Three Coulomb attractions of strengths 6, 1 and 1 between masses 1, 2 and 3

In the 3D continuum (ħ = 1), three particles with masses 1, 2 and 3 have
H = p₁²/2 + p₂²/4 + p₃²/6 − 6/r₁₂ − 1/r₁₃ − 1/r₂₃.
E is the bottom of the spectrum at zero total momentum.

Final and intermediate bounds are rounded outwards (lower ones down, upper ones up), with their coefficients rounded in the safe direction and the minima after the result to the nearest. Gaps come from the printed bounds.

1. Pairs. If the momentum k is conjugate to a separation r, then ak² − g/r is a hydrogen atom, so at least −g²/(4a). A sum of such terms is at least the sum of their minima. If each particle splits its kinetic energy equally among its pairs, they get a = 3/8, 1/3, 5/24, and E ≥ −(36/(3/8) + 1/(1/3) + 1/(5/24))/4 = −25.95.

2. Pairs at zero total momentum. Each of these momenta is conjugate to its pair's separation, and is squared using p₁ + p₂ + p₃ = 0:
k₁₂ = 0.65p₁ − 0.35p₂, k₁₂² = 0.65p₁² + 0.35p₂² − 0.2275p₃²
k₁₃ = p₁/4 − 3p₃/4, k₁₃² = p₁²/4 − 3p₂²/16 + 3p₃²/4
k₂₃ = p₂/6 − 5p₃/6, k₂₃² = −5p₁²/36 + p₂²/6 + 5p₃²/6
The kinetic energy is at least 0.73k₁₂² + 0.214k₁₃² + 0.206k₂₃², term by term:
p₁²: 0.65·0.73 + (1/4)·0.214 − (5/36)·0.206 ≤ 1/2
p₂²: 0.35·0.73 − (3/16)·0.214 + (1/6)·0.206 ≤ 1/4
p₃²: −0.2275·0.73 + (3/4)·0.214 + (5/6)·0.206 ≤ 1/6
So E ≥ −(36/0.73 + 1/0.214 + 1/0.206)/4 ≥ −14.72.

3. Local energy. The positive ψ = exp(−4r₁₂ − 3r₁₃/4 − 1.2r₂₃) cancels every 1/r, and by Barta's inequality E is at least the least value of
Hψ/ψ = −12 − 3/8 − 0.6 − 3·cos θ₁ − 2.4·cos θ₂ − 0.3·cos θ₃,
where θᵢ is the triangle's angle at i. With unit vectors eᵢ along the opposite sides, taken round the triangle, Σ wᵢ cos θᵢ = w₁w₂w₃(Σ 1/wᵢ² − |Σ eᵢ/wᵢ|²)/2. Here that vector's length is at least 10/3 − 1/3 − 5/12 ≥ 0, so the cosine terms are largest on a line with particle 3 in the middle, where they give 3 + 2.4 − 0.3 = 5.1. So E ≥ −18.08.

4. A trial state. Any state's mean energy bounds E from above. Put r₁₂ = x + y, r₁₃ = x + z, r₂₃ = y + z, with volume r₁₂r₁₃r₂₃ dx dy dz. For the weight exp(−αx − βy − γz), let Π = αβγ. In units of 1/Π³, the overlap (the integral of 1) is 2(α + β + γ)(αβ + αγ + βγ) − 4Π, and the integral of 1/r₁₂ is 2α²β² + (α + β + γ)Π. By parts, ψ = e^(−F) has ⟨p²⟩ = ⟨∇²F⟩/2. Take ψ = exp(−7r₁₂/2 − r₁₃ − 3r₂₃/2).
ψ² has (α, β, γ) = (9, 10, 5), Π = 450 and overlap 2·24·185 − 4·450 = 7080. 1/r₁₂ gives 2·90² + 10800 = 27000, 1/r₁₃ gives 2·45² + 10800 = 14850 and 1/r₂₃ gives 2·50² + 10800 = 15800.
Then p₁² gives (7/2)·27000 + 14850 = 109350, p₂² gives (7/2)·27000 + (3/2)·15800 = 118200 and p₃² gives 14850 + (3/2)·15800 = 38550. The kinetic energy is (1/2)·109350 + (1/4)·118200 + (1/6)·38550 = 90650 and the net attraction is 6·27000 + 14850 + 15800 = 192650.
Multiplying the exponents by λ gives ⟨H⟩ ≤ 12.804λ² − 27.210λ. At λ ≈ 1.063, E ≤ −27.210²/(4·12.804) ≤ −14.45.

Result: −14.72 ≤ E ≤ −14.45. Relative to the trial state's total binding, 14.45, the gaps are 79.6% (equal shares), 1.9% (tuned shares) and 25.1% (local energy). A large basis gives −14.50 (uncertified), 0.22 above the lower bound and 0.05 below the upper.

In the trial state at λ = 1.063, ⟨p₁²⟩ ≈ 17.452, ⟨p₂²⟩ ≈ 18.865 and ⟨p₃²⟩ ≈ 6.1526. The pair terms of step 2 then average:
12: 0.73·16.547 − 6·4.0538 ≈ −12.24, against the minimum −12.33
13: 0.214·5.4403 − 2.2296 ≈ −1.07, against the minimum −1.17
23: 0.206·5.8474 − 2.3722 ≈ −1.17, against the minimum −1.21

Second case. Three particles with masses 1, 2 and 3 have
H = p₁²/2 + p₂²/4 + p₃²/6 − 6/r₁₂ − 1/r₁₃ − 4/r₂₃.

1. Pairs. If each particle splits its kinetic energy equally among its pairs, they get a = 3/8, 1/3, 5/24, and E ≥ −(36/(3/8) + 1/(1/3) + 16/(5/24))/4 = −43.95.

2. Pairs at zero total momentum.
k₁₂ = 3p₁/4 − p₂/4, k₁₂² = 3p₁²/4 + p₂²/4 − 3p₃²/16
k₁₃ = 2p₁/3 − p₃/3, k₁₃² = 2p₁²/3 − 2p₂²/9 + p₃²/3
k₂₃ = 0.3p₂ − 0.7p₃, k₂₃² = −0.21p₁² + 0.3p₂² + 0.7p₃²
The kinetic energy is at least 2k₁₂²/3 + 21k₁₃²/184 + 25k₂₃²/69, term by term:
p₁²: (3/4)(2/3) + (2/3)(21/184) − 0.21·(25/69) = 1/2
p₂²: (1/4)(2/3) − (2/9)(21/184) + 0.3·(25/69) = 1/4
p₃²: −(3/16)(2/3) + (1/3)(21/184) + 0.7·(25/69) = 1/6
So E ≥ −(36/(2/3) + 1/(21/184) + 16/(25/69))/4 ≥ −26.74.

3. Local energy. The positive ψ = exp(−4r₁₂ − 3r₁₃/4 − 4.8r₂₃) cancels every 1/r, and by Barta's inequality E is at least the least value of
Hψ/ψ = −12 − 3/8 − 9.6 − 3·cos θ₁ − 9.6·cos θ₂ − 1.2·cos θ₃,
where θᵢ is the triangle's angle at i. With unit vectors eᵢ along the opposite sides, taken round the triangle, Σ wᵢ cos θᵢ = w₁w₂w₃(Σ 1/wᵢ² − |Σ eᵢ/wᵢ|²)/2. Here that vector's length is at least 5/6 − 5/48 − 1/3 ≥ 0, so the cosine terms are largest on a line with particle 3 in the middle, where they give 9.6 + 3 − 1.2 = 11.4. So E ≥ −33.38.

4. A trial state. Take ψ = exp(−3r₁₂ − 3r₁₃/2 − 4r₂₃).
ψ² has (α, β, γ) = (9, 14, 11), Π = 1386 and overlap 2·34·379 − 4·1386 = 20228. 1/r₁₂ gives 2·126² + 47124 = 78876, 1/r₁₃ gives 2·99² + 47124 = 66726 and 1/r₂₃ gives 2·154² + 47124 = 94556.
Then p₁² gives 3·78876 + (3/2)·66726 = 336717, p₂² gives 3·78876 + 4·94556 = 614852 and p₃² gives (3/2)·66726 + 4·94556 = 478313. The kinetic energy is (1/2)·336717 + (1/4)·614852 + (1/6)·478313 = 1205371/3 and the net attraction is 6·78876 + 66726 + 4·94556 = 918206.
Multiplying the exponents by λ gives ⟨H⟩ ≤ 19.864λ² − 45.392λ. At λ ≈ 1.143, E ≤ −45.392²/(4·19.864) ≤ −25.93.

Result: −26.74 ≤ E ≤ −25.93. Relative to the trial state's total binding, 25.93, the gaps are 69.5% (equal shares), 3.1% (tuned shares) and 28.7% (local energy). A large basis gives −26.04 (uncertified).

In the trial state at λ = 1.143, ⟨p₁²⟩ ≈ 21.747, ⟨p₂²⟩ ≈ 39.711 and ⟨p₃²⟩ ≈ 30.892. The pair terms of step 2 then average:
12: (2/3)·20.446 − 6·4.4570 ≈ −13.11, against the minimum −13.50
13: (21/184)·15.971 − 3.7704 ≈ −1.95, against the minimum −2.19
23: (25/69)·28.971 − 4·5.3430 ≈ −10.88, against the minimum −11.04

Third case. Three particles with masses 1, 2 and 3 have
H = p₁²/2 + p₂²/4 + p₃²/6 − 6/r₁₂ − 2/r₁₃ − 3/r₂₃.

1. Pairs. If each particle splits its kinetic energy equally among its pairs, they get a = 3/8, 1/3, 5/24, and E ≥ −(36/(3/8) + 4/(1/3) + 9/(5/24))/4 = −37.8.

2. Pairs at zero total momentum.
k₁₂ = 0.7p₁ − 0.3p₂, k₁₂² = 0.7p₁² + 0.3p₂² − 0.21p₃²
k₁₃ = p₁/2 − p₃/2, k₁₃² = p₁²/2 − p₂²/4 + p₃²/2
k₂₃ = 0.4p₂ − 0.6p₃, k₂₃² = −0.24p₁² + 0.4p₂² + 0.6p₃²
The kinetic energy is at least 25k₁₂²/39 + 67k₁₃²/273 + 25k₂₃²/84, term by term:
p₁²: 0.7·(25/39) + (1/2)(67/273) − 0.24·(25/84) = 1/2
p₂²: 0.3·(25/39) − (1/4)(67/273) + 0.4·(25/84) = 1/4
p₃²: −0.21·(25/39) + (1/2)(67/273) + 0.6·(25/84) = 1/6
So E ≥ −(36/(25/39) + 4/(67/273) + 9/(25/84))/4 = −8601/335 ≥ −25.68.

3. Local energy. The positive ψ = exp(−4r₁₂ − 3r₁₃/2 − 3.6r₂₃) cancels every 1/r, and by Barta's inequality E is at least the least value of
Hψ/ψ = −12 − 3/2 − 5.4 − 6·cos θ₁ − 7.2·cos θ₂ − 1.8·cos θ₃,
where θᵢ is the triangle's angle at i. With unit vectors eᵢ along the opposite sides, taken round the triangle, Σ wᵢ cos θᵢ = w₁w₂w₃(Σ 1/wᵢ² − |Σ eᵢ/wᵢ|²)/2. Here that vector's length is at least 5/9 − 5/36 − 1/6 ≥ 0, so the cosine terms are largest on a line with particle 3 in the middle, where they give 7.2 + 6 − 1.8 = 11.4. So E ≥ −30.3.

4. A trial state. Take ψ = exp(−r₁₂ − r₁₃/2 − r₂₃).
ψ² has (α, β, γ) = (3, 4, 3), Π = 36 and overlap 2·10·33 − 4·36 = 516. 1/r₁₂ gives 2·12² + 360 = 648, 1/r₁₃ gives 2·9² + 360 = 522 and 1/r₂₃ gives 2·12² + 360 = 648.
Then p₁² gives 648 + (1/2)·522 = 909, p₂² gives 648 + 648 = 1296 and p₃² gives (1/2)·522 + 648 = 909. The kinetic energy is (1/2)·909 + (1/4)·1296 + (1/6)·909 = 930 and the net attraction is 6·648 + 2·522 + 3·648 = 6876.
Multiplying the exponents by λ gives ⟨H⟩ ≤ 1.8024λ² − 13.325λ. At λ ≈ 3.696, E ≤ −13.325²/(4·1.8024) ≤ −24.62.

Result: −25.68 ≤ E ≤ −24.62. Relative to the trial state's total binding, 24.62, the gaps are 53.5% (equal shares), 4.3% (tuned shares) and 23.1% (local energy). A large basis gives −24.71 (uncertified).

Since ⟨k²⟩ ≥ ⟨1/r⟩², step 2 also shows that the true ground state has Σ a(⟨1/r⟩ − g/(2a))² ≤ 25.68 − 24.62 = 1.06. Hence
⟨1/r₁₂⟩ lies within √(1.06/(25/39)) of 6/(2·(25/39)), so between 3.39 and 5.97; the trial state has 4.64.
⟨1/r₁₃⟩ lies within √(1.06/(67/273)) of 2/(2·(67/273)), so between 1.99 and 6.16; the trial state has 3.74.
⟨1/r₂₃⟩ lies within √(1.06/(25/84)) of 3/(2·(25/84)), so between 3.15 and 6.93; the trial state has 4.64.